The anatomy of a DQG certificate for CN₂O₂ (SMILES O=C=NN=O), (12e, 10o)

The model geometry is planar Cs, with these bond lengths in Å: C–O1 1.15; C–N1 1.20; N1–N2 1.34; N2–O2 1.19. Angles: N2–N1–C 141°, O1–C–N1 170°, O2–N2–N1 117°. Dihedrals: N2–N1–C–O1 180°, O2–N2–N1–C 180°. H is the Coulomb Hamiltonian of 12 electrons in the 10 natural orbitals of a ¹A′ CASSCF/cc-pVDZ solution, with 12 inner orbitals (12 a′) kept full. This finite model is defined by its integrals in double precision, and its lower bounds say nothing about the continuum.

Orbitals (Cs labels; main atomic weights):
1 (a′): σ(C–N1); N1 2p 34%, C 2p 28%, N1 2s 19%
2 (a″): π(C–O1, C–N1); C 2p 39%, N1 2p 33%
3 (a′): in-plane π(C–O1, C–N1); C 2p 38%, O1 2p 29%, N1 2p 27%
4 (a″): mixed π; O1 2p 53%, N1 2p 36%
5 (a′): nonbonding; O1 2p 48%, N1 2p 45%
6 (a″): π(N2–O2); O2 2p 58%, N2 2p 34%
7 (a″): π*(N2–O2); N2 2p 48%, O2 2p 40%
8 (a′): in-plane π*(C–O1, C–N1); C 2p 56%, O1 2p 20%
9 (a″): π*(C–O1, C–N1); C 2p 51%, N1 2p 25%
10 (a′): σ*(C–N1); C 2s 40%, N1 2s 23%, N1 2p 19%

The determinant Φ with occupations |2222220000⟩ lies at −296.3838 hartree. E is H's lowest singlet eigenvalue, in millihartree (mEh) from there, and −E will be called the correlation energy. Which spin and symmetry blocks of the D, Q and G conditions carry the lower bound, and which squares hold its slack?

Energy bounds are rounded outwards (lower ones down, upper ones up). The gaps and percentages that follow come from the printed numbers, except the channels' shares in Φ and Ψ, which are rounded to add up to 100%.

⟨H⟩ is linear in the one- and two-electron density matrices (the moments), so its minimum under conditions that every state obeys is a lower bound, here certified in interval arithmetic. The minimizing moments are called the optimum. With annihilators a, occupations n = a†a and their total N, ⟨B†B⟩ ≥ 0 for any linear combination B of monomials aa (D), a†a† (Q) or a†a (G). The moments are spin-invariant, and obey the sum rules ⟨X(N − 12)⟩ = ⟨XS_z⟩ = 0 for X = 1 or a†a. So the 12 electrons form 21 singlet and 45 triplet pairs, and the 8 holes 10 and 18. The singlet operators are P(p,q) = (a_p↑a_q↓ + a_q↑a_p↓)/√2, P(p,p) = a_p↑a_p↓ and C(p,q) = (a†_p↑a_q↑ + a†_p↓a_q↓)/√2, and the triplets are represented by R(p,q) = a_p↑a_q↑ and M(p,q) = a†_p↑a_q↓. Each condition thus splits into a singlet and a triplet channel, which are matrices with a row for each operator.

Full CI (6,980 ¹A′ functions) gives a state Ψ with the leading weights |2222220000⟩ 0.882, |2222202000⟩ 0.046, |2221120110⟩ 0.013, |2222020200⟩ 0.0084, |2112220110⟩ 0.0048, |2220220020⟩ 0.0047 and occupations 1.986, 1.979, 1.977, 1.962, 1.956, 1.891, 0.111, 0.064, 0.056, 0.017. Ψ proves E ≤ −164.59 and is numerically exact, so a lower bound's gap to that is its own slack. DQG gives E ≥ −183.97 in 1.9 s, a gap of 19.38 mEh, or 12% of the correlation energy.

The multipliers found write H − L = Σ w B†B, with L the bound and w ≥ 0 in mEh, up to the sum rules and the spin average. So in Φ the squares add up to −L = 183.97 mEh. These are the largest, with the leading terms of each normalized B (all such details are uncertified).
block | terms of B that annihilate Φ | its other terms | w | ⟨B†B⟩ in Φ | product
G singlet A′ | 0.60 C(1,10) + 0.34 C(5,8) − 0.29 C(4,9) + … | 0.14 C(1,1) + 0.11 C(8,5) − 0.10 C(9,4) + 0.07 C(10,1) − 0.06 C(4,4) + … | 1617 | 0.037 | 59.8
G singlet A′ | 0.44 C(3,8) − 0.38 C(2,9) + 0.36 C(1,10) + … | −0.20 C(1,1) + 0.13 C(4,4) + 0.10 C(5,5) + 0.10 C(8,3) − 0.09 C(9,2) + … | 1070 | 0.028 | 30.0
G triplet A′ | 0.89 M(6,7) + 0.22 M(6,9) + 0.22 M(4,7) + … | −0.22 M(7,6) − 0.04 M(9,4) + … | 224 | 0.051 | 11.4
D singlet A′ | 0.75 P(7,7) + 0.45 P(10,10) + 0.27 P(9,9) + … | 0.19 P(6,6) + 0.06 P(4,4) + 0.04 P(2,2) + 0.04 P(3,3) + 0.03 P(2,4) + … | 242 | 0.044 | 10.6
That is 61% of the sum.

In Ψ they add up to the gap, and the bound would be exact if every B annihilated Ψ. These are the largest there.
block | terms of B that annihilate Φ | its other terms | w | ⟨B†B⟩ in Ψ | product
G singlet A′ | 0.44 C(7,7) − 0.36 C(10,10) + 0.26 C(7,9) + … | 0.45 C(6,6) − 0.21 C(1,1) − 0.12 C(3,3) + … | 788 | 0.0031 | 2.44
G singlet A′ | 0.60 C(1,10) + 0.34 C(5,8) − 0.29 C(4,9) + … | 0.14 C(1,1) + 0.11 C(8,5) − 0.10 C(9,4) + 0.07 C(10,1) − 0.06 C(4,4) + … | 1617 | 0.00099 | 1.60
G singlet A′ | 0.44 C(3,8) − 0.38 C(2,9) + 0.36 C(1,10) + … | −0.20 C(1,1) + 0.13 C(4,4) + 0.10 C(5,5) + 0.10 C(8,3) − 0.09 C(9,2) + … | 1070 | 0.0011 | 1.18
G triplet A′ | 0.72 M(1,10) − 0.30 M(3,10) + 0.28 M(3,8) + … | −0.05 M(10,1) − 0.05 M(8,3) + 0.04 M(9,2) + 0.03 M(10,3) − 0.02 M(8,5) + … | 692 | 0.0011 | 0.761
That is 31% of the sum.

Each channel's share of those two sums, over all its squares before rounding, and the bound without it:
channel | rows | in Φ | in Ψ | E ≥ without it | factor on the gap
D singlet | 55 | 9% | 6% | −187.6 | ×1.19
D triplet | 45 | < 1% | < 1% | −183.97 | ×1.00
Q singlet | 55 | 20% | 12% | −203.3 | ×2.00
Q triplet | 45 | 1% | 9% | −194.0 | ×1.52
G singlet | 100 | 58% | 58% | −974 | ×41.8
G triplet | 100 | 12% | 15% | −192.9 | ×1.46

Without the G singlet, the optimum violates G, for example on orbitals 6 [π(N2–O2)] and 10 [σ*(C–N1)]. Take B₁ = a†₆↑a₁₀↑ and B₂ = a†₆↓a₁₀↓.
rounded mean of | Ψ | optimum
B₁†B₁ = (1−n₆↑)n₁₀↑ = n₁₀↑ − n₆↑n₁₀↑ | 0.001 | −0.015
B₂†B₂ = (1−n₆↓)n₁₀↓ = n₁₀↓ − n₆↓n₁₀↓ | 0.001 | −0.015
B₁†B₂ = a†₁₀↑a₆↑a†₆↓a₁₀↓ = −a†₆↓a†₁₀↑a₁₀↓a₆↑ | 0.000 | −0.035
The last column's −0.015 for B₁ is already impossible, and the cross term makes it worse. For B = B₁ + B₂, ⟨B†B⟩ = −0.015 − 0.015 − 2×0.035 = −0.100, against 0.002 in Ψ.

Without the Q singlet, the optimum violates Q, for example on orbitals 6 [π(N2–O2)] and 7 [π*(N2–O2)]. Take B₁ = a†₇↑a†₇↓ and B₂ = a†₆↑a†₆↓.
rounded mean of | Ψ | optimum
B₁†B₁ = (1−n₇↑)(1−n₇↓) = 1 − n₇↑ − n₇↓ + n₇↑n₇↓ | 0.939 | 0.906
B₂†B₂ = (1−n₆↑)(1−n₆↓) = 1 − n₆↑ − n₆↓ + n₆↑n₆↓ | 0.052 | 0.041
B₁†B₂ = a₇↓a₇↑a†₆↑a†₆↓ = a†₆↑a†₆↓a₇↓a₇↑ | −0.214 | −0.226
In the last column the cross term's size exceeds the Cauchy–Schwarz limit √(0.906×0.041) = 0.193. For B = B₁ + 4B₂, ⟨B†B⟩ = 0.906 + 16×0.041 − 8×0.226 = −0.246, against 0.059 in Ψ.

Without the Q triplet, the optimum violates Q, for example on orbitals 2 [π(C–O1, C–N1)], 3 [in-plane π(C–O1, C–N1)], 8 [in-plane π*(C–O1, C–N1)] and 9 [π*(C–O1, C–N1)]. Take B₁ = a†₈↑a†₉↑ and B₂ = a†₂↑a†₃↑.
rounded mean of | Ψ | optimum
B₁†B₁ = (1−n₈↑)(1−n₉↑) = 1 − n₈↑ − n₉↑ + n₈↑n₉↑ | 0.9461 | 0.9415
B₂†B₂ = (1−n₂↑)(1−n₃↑) = 1 − n₂↑ − n₃↑ + n₂↑n₃↑ | 0.0012 | −0.0009
B₁†B₂ = a₉↑a₈↑a†₂↑a†₃↑ = a†₂↑a†₃↑a₉↑a₈↑ | −0.0287 | −0.0469
The last column's −0.0009 for B₂ is already impossible, and the cross term makes it worse. For B = B₁ + 12B₂, ⟨B†B⟩ = 0.9415 − 144×0.0009 − 24×0.0469 = −0.3137, against 0.4301 in Ψ.

Without the G triplet, the optimum violates G, for example on orbitals 5 [nonbonding] and 8 [in-plane π*(C–O1, C–N1)]. Take B₁ = a†₅↑a₅↓ and B₂ = a†₈↑a₈↓.
rounded mean of | Ψ | optimum
B₁†B₁ = (1−n₅↑)n₅↓ = n₅↓ − n₅↑n₅↓ | 0.0122 | 0.0113
B₂†B₂ = (1−n₈↑)n₈↓ = n₈↓ − n₈↑n₈↓ | 0.0159 | 0.0071
B₁†B₂ = a†₅↓a₅↑a†₈↑a₈↓ = a†₅↓a†₈↑a₈↓a₅↑ | −0.0102 | −0.0125
In the last column the cross term's size exceeds the Cauchy–Schwarz limit √(0.0113×0.0071) = 0.0090. For B = B₁ + B₂, ⟨B†B⟩ = 0.0113 + 0.0071 − 2×0.0125 = −0.0066, against 0.0077 in Ψ.

Without the D singlet, the optimum violates D, for example on orbitals 6 [π(N2–O2)], 7 [π*(N2–O2)] and 8 [in-plane π*(C–O1, C–N1)]. Take B₁ = a₆↓a₆↑, B₂ = a₇↓a₇↑ and B₃ = a₈↓a₈↑.
rounded mean of | Ψ | optimum
B₁†B₁ = n₆↑n₆↓ | 0.943 | 0.943
B₂†B₂ = n₇↑n₇↓ | 0.051 | 0.047
B₃†B₃ = n₈↑n₈↓ | 0.016 | 0.019
B₁†B₂ = a†₆↑a†₆↓a₇↓a₇↑ | −0.214 | −0.215
B₁†B₃ = a†₆↑a†₆↓a₈↓a₈↑ | −0.001 | 0.002
B₂†B₃ = a†₇↑a†₇↓a₈↓a₈↑ | 0.000 | −0.017
For B = B₁ + 4B₂ + 2B₃, the last column gives ⟨B†B⟩ = 0.943 + 16×0.047 + 4×0.019 − 8×0.215 + 4×0.002 − 16×0.017 = −0.213, against 0.107 in Ψ.

Dropping a single symmetry block of G gives these lower bounds, and factors on the gap.
symmetry | rows | singlet | triplet
A′ | 50 | −964 (×41.2) | −192.2 (×1.42)
A″ | 50 | −190.9 (×1.36) | −184.34 (×1.02)